An acceptor in a spherical valence band under uniaxial strain

The Luttinger parameters are γ₁ = 1 and γ₂ = γ₃ = 0.1. With spin-3/2 matrices J, in effective atomic units, H = 0.625p² − 0.1(p·J)² − J_z² − 1/r. Enclose E, the lowest level with F_z = L_z + J_z = 3/2 and even parity, in the 3D continuum.

Bounds are rounded outwards (lower ones down, upper ones up). Gaps and percentages come from the printed numbers.

The bands' inverse masses are 0.8 and 1.2. At p = 0 the states J_z = 3/2, 1/2, −1/2, −3/2 have energies −2.25, −0.25, −0.25 and −2.25, so the lowest edge is E₀ = −2.25. The kinetic energy is ½p·Gp for a 12×12 matrix G, whose symmetric choice has eigenvalues 0.6 (×4), 1.1 (×6) and 1.5 (×2). The momenta commute, so 0.2iε_abc J_c can be added to G_ab for free, which makes them 0.8 (×10) and 2 (×2).

The kinetic energy is at least 0.4p², and the sector's lowest Coulomb level has n = 1, so E ≥ −1/(2·0.8·1²) − 2.25 ≥ −2.8750. From above, the trial function e^(−λr) with nℓ, m, spin = 1s, 0, 3/2 has ⟨H⟩ = 0.5λ² − λ − 2.25, and λ = 1 gives E ≤ −2.75.

To prove E ≥ ε, show that H − ε has no negative eigenvalue. For a share t of the kinetic energy, write H − ε = [t(p² + λ²)/2 − 1/r] + W. The bracket is diagonal in the Sturmians, which are Coulomb functions with the common exponent λ and ⟨1/r⟩ = 1. Its entries are tλn − 1, with n = radial nodes + ℓ + 1, so only the first few are negative. W is a sum of squares ‖Xψ‖². Projecting each Xψ on a few Sturmians can only lower it, and leaves a finite matrix (Bazley–Fox).

Take t = 0.79, λ = 1.2 and ε = −2.8189, so that W = ½p·(G − 0.79)p + diag(0.0001, 2.0001, 2.0001, 0.0001). Drop the last term, which is positive. Let c₁ to c₁₀ be ψ's coefficients on (nℓ, m, spin) = (1s, 0, 3/2), (2s, 0, 3/2), (3s, 0, 3/2), (3d, 2, −1/2), (3d, 1, 1/2), (3d, 0, 3/2), (4s, 0, 3/2), (4d, 2, −1/2), (4d, 1, 1/2), (4d, 0, 3/2). The bracket is nonnegative on all others, and on these it gives
  −0.052c₁² + 0.896c₂² + 1.844c₃² + 1.844c₄² + 1.844c₅² + 1.844c₆² + 2.792c₇² + 2.792c₈² + 2.792c₉² + 2.792c₁₀².
Projected on n ≤ 3, the term in p·(G − t)p adds
  0.1134(c₁ + (√2/3)c₂ − (√3/3)c₃ + (40√3/63)c₄ − (40√3/63)c₅ + (20√6/63)c₆ − (1/3)c₇ + (20√2/63)c₈ − (20√2/63)c₉ + (20/63)c₁₀)²
  + 0.1260(c₂ − (√2/2)c₇ + (20/21)c₈ − (20/21)c₉ + (10√2/21)c₁₀)²
  + 0.01406(c₄ − (20/41)c₅ + (10√2/41)c₆ + (√6/6)c₈ − (10√6/123)c₉ + (10√3/123)c₁₀)²
  + 0.01071(c₅ − (10√2/61)c₆ + (√6/6)c₉ − (10√3/183)c₁₀)²
  + 0.008380(c₆ + (√6/6)c₁₀)²
  + 0.01171(c₈ − (20/41)c₉ + (10√2/41)c₁₀)²
  + 0.008927(c₉ − (10√2/61)c₁₀)²
  + 0.006984(c₁₀)².
The sum has the diagonal 0.0614, 1.05, 1.88, 2.00, 2.00, 1.92, 2.87, 2.94, 2.94, 2.87. Eliminating c₁₀ down to c₁ gives the pivots 2.87, 2.94, 2.93, 2.86, 1.92, 1.99, 1.98, 1.88, 1.02, 0.039. With no negative pivots, E ≥ −2.8189.

Now every square is projected on n ≤ N + 1 and ℓ ≤ max ℓ + 1. The upper bound is Rayleigh–Ritz's on n ≤ N, with its own λ, and both are checked in interval arithmetic.
N | max ℓ | functions | λ | t | lower | upper | gap/binding | seconds, given λ
1 | 0 | 1 | 1.1 | 0.79 | −2.794 | −2.750 | 0.086 | 0.09
2 | 1 | 2 | 1.1 | 0.79 | −2.773 | −2.750 | 0.045 | 0.1
3 | 2 | 6 | 1.1 | 0.79 | −2.7655 | −2.7580 | 0.015 | 0.09
5 | 4 | 18 | 1.1 | 0.79 | −2.7618 | −2.75969 | 0.0041 | 0.1
7 | 5 | 34 | 1.1 | 0.79 | −2.76082 | −2.759965 | 0.0017 | 0.1
10 | 6 | 74 | 1.1 | 0.79 | −2.76035 | −2.760004 | 6.8e-4 | 0.1
14 | 7 | 122 | 1.1 | 0.79 | −2.76016 | −2.760013 | 2.9e-4 | 0.2
20 | 8 | 242 | 1.1 | 0.79 | −2.760069 | −2.760015 | 1.1e-4 | 0.3
28 | 10 | 442 | 1.1 | 0.79 | −2.760037 | −2.760015 | 4.3e-5 | 0.8
36 | 12 | 698 | 1.1 | 0.79 | −2.760027 | −2.760015 | 2.4e-5 | 2
The binding energy obeys 0.510015 ≤ E₀ − E ≤ 0.510027, and relative gaps use its lower end. The earlier lower bounds fall short of the best upper one by 23% (heaviest mass) and 12% (the worked projection).

Keeping only the lowest angular momenta, at N = 20 and the same λ, with t searched afresh:
max ℓ | its weight in ψ at N = 36 (uncertified) | lower | upper
0 | 0.99473 | −2.7697 | −2.749
2 | 0.00526 | −2.760078 | −2.760002
4 | 6.8e-6 | −2.760069 | −2.760015
6 | 7.8e-9 | −2.760069 | −2.760015

The best Ritz function's moments (uncertified), with the first trial's in brackets, are ⟨1/r⟩ ≈ 1.03 (1.00), ⟨r⟩ ≈ 1.47 (1.50), ⟨p²⟩ ≈ 1.07 (1.00), ⟨J_z⟩ ≈ 1.50 (1.50) and ⟨J_z²⟩ ≈ 2.25 (2.25).

Varying the coefficient of J_z²:
coefficient of J_z² | E₀ | binding at least | at most
0 | 0 | 0.51871 | 0.51874
−0.5 | −1.125 | 0.51225 | 0.51229
−1 | −2.25 | 0.51001 | 0.51003
−2 | −4.5 | 0.50801 | 0.50805
−4 | −9 | 0.50648 | 0.50651

The sector's lowest level of H + gJ_z² is concave in g, and its slope is the mean ⟨J_z²⟩. So the chords between lower bounds at ±g and E ≤ −2.760015 enclose that mean.
g | lower at g | lower at −g | mean ≥ | ≤
0.3 | −2.086171 | −3.434226 | 2.2461 | 2.2474
0.03 | −2.692622 | −2.827434 | 2.24643 | 2.24730
0.003 | −2.753286 | −2.766766 | 2.2430 | 2.2504